Lower bounds from smaller clusters, for t d π⁻ π⁻ π⁻

Five point charges move in continuous three-dimensional space, with H = Σ pᵢ²/2mᵢ + Σᵢ<ⱼ qᵢqⱼ/rᵢⱼ and ħ = 1. Particles 1 to 5 are t, d, π⁻, π⁻, π⁻, with charges +1, +1, −1, −1, −1 and masses 26.58, 17.75, 1.321, 1.321, 1.321 in muon masses, so that energies are in muonic hartree. Only Coulomb forces act, and nothing decays. E is the bottom of the spectrum, at zero total momentum. No exclusion principle is imposed, as if identical particles were bosons or all had different internal states. Labels such as 13 name groups of particles. Bound E by splitting H.

Bounds are rounded outwards (lower ones down, upper ones up). Gaps, and percentages of them, come from the printed numbers.

If H is split into pieces, E is at least the sum of their ground energies. An attraction −g/r with kinetic energy νk²/2, where the momentum k is conjugate to the separation, has the ground energy −g²/(2ν). An isolated pair has ν = 1/mᵢ + 1/mⱼ:
attracting pairs | g | ν | energy alone
13, 14, 15 | 1 | 1/26.58 + 1/1.321 | −0.6292
23, 24, 25 | 1 | 1/17.75 + 1/1.321 | −0.6147

Drop the repulsions (12, 34, 35, 45) and divide each particle's kinetic energy equally among its attractions. Rounded down, the pairs get ν₁₃ = ν₁₄ = ν₁₅ = 0.3910; ν₂₃ = ν₂₄ = ν₂₅ = 0.3972, so E ≥ −½[3 × 1/0.3910 + 3 × 1/0.3972] ≥ −7.6128. Tuning the shares was found to gain under 1%.

At zero total momentum p₁ can be eliminated, and any combination Σcₙpₙ with cⱼ − cᵢ = 1 (and c₁ = 0) is conjugate to the separation of i and j. A semidefinite program picks
k₁₃ = 0.173p₂ + p₃ + 0.095p₄ + 0.095p₅, ν₁₃ = 0.469
k₁₄ = 0.173p₂ + 0.095p₃ + p₄ + 0.095p₅, ν₁₄ = 0.469
k₁₅ = 0.173p₂ + 0.095p₃ + 0.095p₄ + p₅, ν₁₅ = 0.469
k₂₃ = −0.19p₂ + 0.81p₃ − 0.077p₄ − 0.077p₅, ν₂₃ = 0.473
k₂₄ = −0.19p₂ − 0.077p₃ + 0.81p₄ − 0.077p₅, ν₂₄ = 0.473
k₂₅ = −0.19p₂ − 0.077p₃ − 0.077p₄ + 0.81p₅, ν₂₅ = 0.473
To three decimals, Σνk² is 0.093p₂² + 0.793p₃² + 0.793p₄² + 0.793p₅² + 0.075p₂·p₃ + 0.075p₂·p₄ + 0.075p₂·p₅ + 0.074p₃·p₄ + 0.074p₃·p₅ + 0.074p₄·p₅, and twice the kinetic energy is 0.094p₂² + 0.795p₃² + 0.795p₄² + 0.795p₅² + 0.075p₂·p₃ + 0.075p₂·p₄ + 0.075p₂·p₅ + 0.075p₃·p₄ + 0.075p₃·p₅ + 0.075p₄·p₅. Unrounded, the latter minus the former is positive semidefinite. So E ≥ −½[3 × 1/0.469 + 3 × 1/0.473] ≥ −6.3696.

A triple can also keep part of a repulsion. Each takes a positive part of the kinetic form, which fixes its three ν (rounded here, with their shares of the isolated values; the rest of each is spent in triples that lack that pair). Its energy is at least inf (hφ)/φ for its Hamiltonian h and any φ > 0 (Barta). Here log φ is a polynomial of 255 terms in compactified distances, and Bernstein expansions verify the infimum. With optimized shares:
134 (and likewise 135, 145): potential −0.365/r₁₃ − 0.365/r₁₄ + 0.49/r₃₄, with ν₁₃ = 0.1897 (24%), ν₁₄ = 0.1897 (24%), ν₃₄ = 0.1910 (13%). Its pair 13 alone would have −0.3511, and the triple is above −0.35210.
234 (and likewise 235, 245): potential −0.365/r₂₃ − 0.365/r₂₄ + 0.51/r₃₄, with ν₂₃ = 0.1897 (23%), ν₂₄ = 0.1897 (23%), ν₃₄ = 0.1143 (7.5%). Its pair 23 alone would have −0.3511, and the triple is above −0.35163.
123 (and likewise 124, 125): potential −0.27/r₁₃ − 0.27/r₂₃ + (1/3)/r₁₂, with ν₁₃ = 0.1903 (24%), ν₂₃ = 0.1903 (23%), ν₁₂ < 0.0001. Its pair 13 alone would have −0.1915, and the triple is above −0.19229.
So E ≥ −3 × 0.35210 − 3 × 0.35163 − 3 × 0.19229 ≥ −2.6881.

From above, 300 correlated Gaussians give E ≤ −1.4746, in ball arithmetic. Relative to that energy:
pieces | E ≥ | gap | seconds
pairs, equal shares | −7.6128 | 416% | –
pairs, mixed momenta | −6.3696 | 332% | 0.04
triples | −2.6881 | 82% | 74
Thus −2.6881 ≤ E ≤ −1.4746, from the row for triples. Triples close 75% of the gap that pairs leave.

The rest is uncertified. The triples' own trial energies add up to −2.6820, so up to about 0.50% of their gap comes from bounding them, and the rest from the splitting. With the repulsions dropped, the best triples would give about −6.09. In the Gaussian state the repulsion is 0.760 (12) and 1.58 (34, 35, 45), or 48% of the pairs' gap of 4.8950. Each triple's mean in that state exceeds its bound. The last column is the loss, relative to |E|, of the best splitting without that triple and its copies.
triple | mean | excess, over all copies | loss without it
134 (×3) | −0.19713 | 0.46491 | 47%
234 (×3) | −0.18326 | 0.50511 | 47%
123 (×3) | −0.11116 | 0.24339 | 39%

The relaxations' optimal ⟨1/r⟩, beside the Gaussian state's:
pairs | coupling | pairs' optimum | triples' optimum | Gaussians
12 | +1 | dropped | 0.41 | 0.760
13, 14, 15 | −1 | 2.13 | 0.96 | 0.889
23, 24, 25 | −1 | 2.11 | 0.96 | 0.876
34, 35, 45 | +1 | dropped | under 0.004 | 0.528